Bounds on the lowest ²B₃u and ⁴B₁g levels of three electrons on four charges 3/4 (60° rhombus, R = 2.5 bohr)

Three electrons move in the continuum around fixed point charges: X(1), X(2), X(3) and X(4) go round a rhombus of side R, whose angle at X(1) is 60°, where R = 2.5. In atomic units Ĥ = h₁ + h₂ + h₃ + 1/r₁₂ + 1/r₁₃ + 1/r₂₃, with h = −∇²/2 − (3/4)/r_X(1) − (3/4)/r_X(2) − (3/4)/r_X(3) − (3/4)/r_X(4). Energies omit the Coulomb energy among the centres, 5·(9/16)/2.5 + (9/16)/4.33 ≈ 1.255. The point group is D2h, with X(1) at (2.17, 0, 0), X(2) at (0, 1.25, 0), X(3) at (−2.17, 0, 0) and X(4) at (0, −1.25, 0). In each of the sectors ²B₃u (transforming like x) and ⁴B₁g (transforming like xy), the levels are E₀ ≤ E₁ ≤ …, with each multiplet counted once. Enclose E₀.

Bounds are rounded outwards (lower ones and ρ down, upper ones up). Percentage gaps come from the printed numbers.

The states of h below −0.238 are counted by the eigenvalues above 1 of its Birman–Schwinger kernel. Expanding that in 1540 Sturmians, with a bound on the rest, shows that eigenvalue number 29 is at most 0.963, so there are only 28: 7×ag + 5×b₃u + 5×b₂u + 4×b₁u + 2×b₁g + 2×b₂g + 2×b₃g + au. Gaussian orbitals |i⟩ approximate those, and b₁u + 3×ag + 2×b₃u + b₁g + b₂g + b₃g + b₂u more allow for correlation. Bounds on their residuals prove h ≥ Σ eᵢ|i⟩⟨i| − 0.238(1 − P), where P projects on all 38. These are the main ones used below, with their radius about the centre of charge, their mean inverse distance from each kind of centre (which shows where they sit) and their e:

orbital | √⟨r²⟩ | ⟨1/r_X(1)⟩ | ⟨1/r_X(2)⟩ | e
1ag | 1.84 | 0.48 | 0.66 | −1.3013
1b₃u | 2.59 | 0.60 | 0.41 | −0.9620
1b₂u | 2.37 | 0.36 | 0.65 | −0.8900
1b₁u | 2.98 | 0.33 | 0.39 | −0.6957
2ag | 3.2 | 0.51 | 0.42 | −0.6836
2b₃u | 5.5 | 0.26 | 0.23 | −0.4274
2b₂u | 5.3 | 0.22 | 0.29 | −0.4262
3b₃u | 5.6 | 0.24 | 0.22 | −0.3089
3b₂u | 6.0 | 0.21 | 0.20 | −0.2974

Without repulsion a configuration has its bare energy, the sum of its e. Bazley's projection restores part of the repulsion: by Cauchy–Schwarz, 1/r₁₂ is at least the operator that is (Q r₁₂ Q)⁻¹ on a set Q of orbital pairs and 0 elsewhere. One use of it is to split Ĥ into pairs, as half the sum of hᵢ + hⱼ + 2/rᵢⱼ. Each term is then above −1.670 (³B₃u) as a triplet and −1.780 (¹Ag) as a singlet. That gives (3/4)(−1.670 − 1.780) ≥ −2.588 for doublets, which have on average 3/2 pairs of each kind, and (3/2)(−1.670) ≥ −2.505 for quartets, whose three pairs are all triplets. With the three projected repulsions kept together, a state with an electron outside P is only known to lie above the other two electrons' bound plus that electron's −0.238. That is a ceiling on the bounds, at −2.147 − 0.238 = −2.385 for doublets and −1.951 − 0.238 = −2.189 for quartets. With all pairs in Q, the sectors with the lowest bounds are:

sector | lowest configuration | bare | configurations | E₀ ≥
²B₃u | (1ag)² 1b₃u | −1.3013 − 1.3013 − 0.9620 = −3.5646 | 2431 | −2.449
²B₂u | (1ag)² 1b₂u | −1.3013 − 1.3013 − 0.8900 = −3.4926 | 2366 | ceiling
²B₁u | (1ag)² 1b₁u | −1.3013 − 1.3013 − 0.6957 = −3.2983 | 2281 | ceiling
²Ag | (1ag)² 2ag | −1.3013 − 1.3013 − 0.6836 = −3.2862 | 2514 | ceiling
²B₁g | 1ag 1b₃u 1b₂u | −1.3013 − 0.9620 − 0.8900 = −3.1533 | 2283 | ceiling
⁴B₁g | 1ag 1b₃u 1b₂u | −1.3013 − 0.9620 − 0.8900 = −3.1533 | 1086 | −2.218
⁴B₂g | 1ag 1b₃u 1b₁u | −1.3013 − 0.9620 − 0.6957 = −2.9590 | 1044 | ceiling
⁴B₃u | 1ag 1b₃u 2ag | −1.3013 − 0.9620 − 0.6836 = −2.9469 | 1086 | ceiling
⁴B₃g | 1ag 1b₂u 1b₁u | −1.3013 − 0.8900 − 0.6957 = −2.8870 | 1016 | ceiling
⁴B₂u | 1ag 1b₂u 2ag | −1.3013 − 0.8900 − 0.6836 = −2.8749 | 1072 | ceiling

The next bare energies in ²B₃u are (1ag)² 2b₃u at −3.0300, 1ag 1b₃u 2ag at −2.9469 and (1ag)² 3b₃u at −2.9115. The next bare energies in ⁴B₁g are 1ag 1b₃u 2b₂u at −2.6895, 1ag 1b₂u 2b₃u at −2.6187 and 1ag 1b₃u 3b₂u at −2.5607. With Q limited to pairs of the lowest orbitals (28 s in all), the ceiling and the first two levels' bounds are:

orbitals | ²B₃u ceiling | E₀ ≥ | E₁ ≥ | ⁴B₁g ceiling | E₀ ≥ | E₁ ≥
2 | −2.430 | −2.743 | −2.686 | −2.430 | −2.861 | −2.619
3 | −2.411 | −2.654 | −2.600 | −2.236 | −2.479 | −2.397
4 | −2.409 | −2.654 | −2.598 | −2.223 | −2.479 | −2.397
6 | −2.400 | −2.589 | −2.475 | −2.200 | −2.389 | −2.300
9 | −2.399 | −2.589 | −2.470 | −2.199 | −2.387 | −2.298
13 | −2.397 | −2.470 | −2.468 | −2.196 | −2.256 | −2.234
28 | −2.395 | −2.466 | ceiling | −2.195 | −2.230 | ceiling
33 | −2.387 | −2.457 | ceiling | −2.192 | −2.223 | ceiling
38 | −2.385 | −2.449 | ceiling | −2.189 | −2.218 | ceiling

For a normalized ψ of K symmetrized correlated Gaussians, λ = ⟨Ĥ⟩ is an upper bound and r = (Ĥ − λ)ψ is the residual. If λ < ρ ≤ E₁, then (Ĥ − E₀)(Ĥ − ρ) ≥ 0, which gives Temple's E₀ ≥ λ − ‖r‖²/(ρ − λ). Even with half its kinetic energy, h is certified to stay above −1.62. So with T the electrons' kinetic energy and any s > 0, Ĥ + c ≥ (T + s)/2 for c = 4.86 + s/2. Dividing the product by Ĥ + c discounts the residual's short wavelengths, and gives the weighted bound E₀ ≥ λ − μ(ρ + c)/(ρ − λ) for a certified μ ≥ 2⟨r|(T + s)⁻¹|r⟩. Both norms are rounded up far enough to cover the rounding of λ.

²B₃u has ρ = −2.385, s = 1 and c = 5.36:

K | λ | ‖r‖² | μ | Temple's bound | weighted bound | seconds
2 | −2.363 | 0.484 | 0.116 | no bound | no bound | 0.1
4 | −2.396 | 0.379 | 0.0555 | −36.9 | −17.407 | 0.3
8 | −2.417 | 0.265 | 0.0244 | −10.70 | −4.686 | 0.7
16 | −2.425 | 0.194 | 0.0117 | −7.28 | −3.296 | 2.2
32 | −2.430 | 0.116 | 0.00384 | −5.01 | −2.684 | 7.4
64 | −2.4314 | 0.0675 | 0.00144 | −3.89 | −2.5238 | 20
128 | −2.4319 | 0.0344 | 0.000322 | −3.166 | −2.4524 | 96

In the last row ρ − λ = 0.0469, so the weighted bound subtracts 0.000322·2.975/0.0469 ≤ 0.0205.

⁴B₁g has ρ = −2.189, s = 1 and c = 5.36:

K | λ | ‖r‖² | μ | Temple's bound | weighted bound | seconds
2 | −2.142 | 0.375 | 0.0896 | no bound | no bound | 0.1
4 | −2.183 | 0.326 | 0.0423 | no bound | no bound | 0.2
8 | −2.198 | 0.227 | 0.0208 | −27.5 | −9.527 | 0.6
16 | −2.206 | 0.156 | 0.00745 | −11.39 | −3.596 | 2.2
32 | −2.2090 | 0.0924 | 0.00272 | −6.83 | −2.6403 | 6.6
64 | −2.2100 | 0.0483 | 0.000782 | −4.51 | −2.3281 | 23
128 | −2.2103 | 0.0293 | 0.000191 | −3.59 | −2.2388 | 110

In the last row ρ − λ = 0.0213, so the weighted bound subtracts 0.000191·3.171/0.0213 ≤ 0.0285.

Here are the lower bounds together. In brackets is each one's gap to the best upper bound, relative to the ionization energy (the ion's ground energy, from a separate trial function, less this level's upper bound: −2.137 + 2.431 = 0.294 for ²B₃u) and the mean electron repulsion (0.847 for ⁴B₁g).

method | ²B₃u | ⁴B₁g
bare | −3.5646 (385%) | −3.1533 (111%)
pairs | −2.588 (53%) | −2.505 (35%)
Bazley, 38 orbitals | −2.449 (5.8%) | −2.218 (0.91%)
Temple | −3.166 (250%) | −3.59 (163%)
weighted | −2.4524 (7.0%) | −2.2388 (3.4%)
E₀ ∈ | [−2.449, −2.4319] | [−2.218, −2.2103]

⁴B₁g − ²B₃u is in [0.2139, 0.2387], and the first row whose bound on ⁴B₁g proves that order is "Bazley, 38 orbitals". Adding at most 1.255 for the centres puts ²B₃u below −1.176, at least 0.332 below separated centres with one 1s electron on a charge 3/4, one 1s electron on another charge 3/4 and one 1s electron on another charge 3/4 (−9/32 − 9/32 − 9/32 = −0.84375), which is not the only way to break up. Adding at most 1.255 for the centres puts ⁴B₁g below −0.955, at least 0.111 below separated centres with one 1s electron on a charge 3/4, one 1s electron on another charge 3/4 and one 1s electron on another charge 3/4. The lowest doublet is ²B₃u, as the same methods give at least −2.385 in every other sector. The lowest quartet is ⁴B₁g, as the same methods give at least −2.189 in every other sector. The last trial functions have these means, which are not bounds (Σ runs over the electrons or their pairs, and equivalent centres are averaged):

state | kinetic energy | r₁₂ | Σ1/rᵢⱼ | Σ1/r_X(1) | Σ1/r_X(2)
²B₃u | 1.018 | 3.73 | 0.981 | 1.452 | 1.502
⁴B₁g | 1.179 | 4.05 | 0.847 | 1.350 | 1.474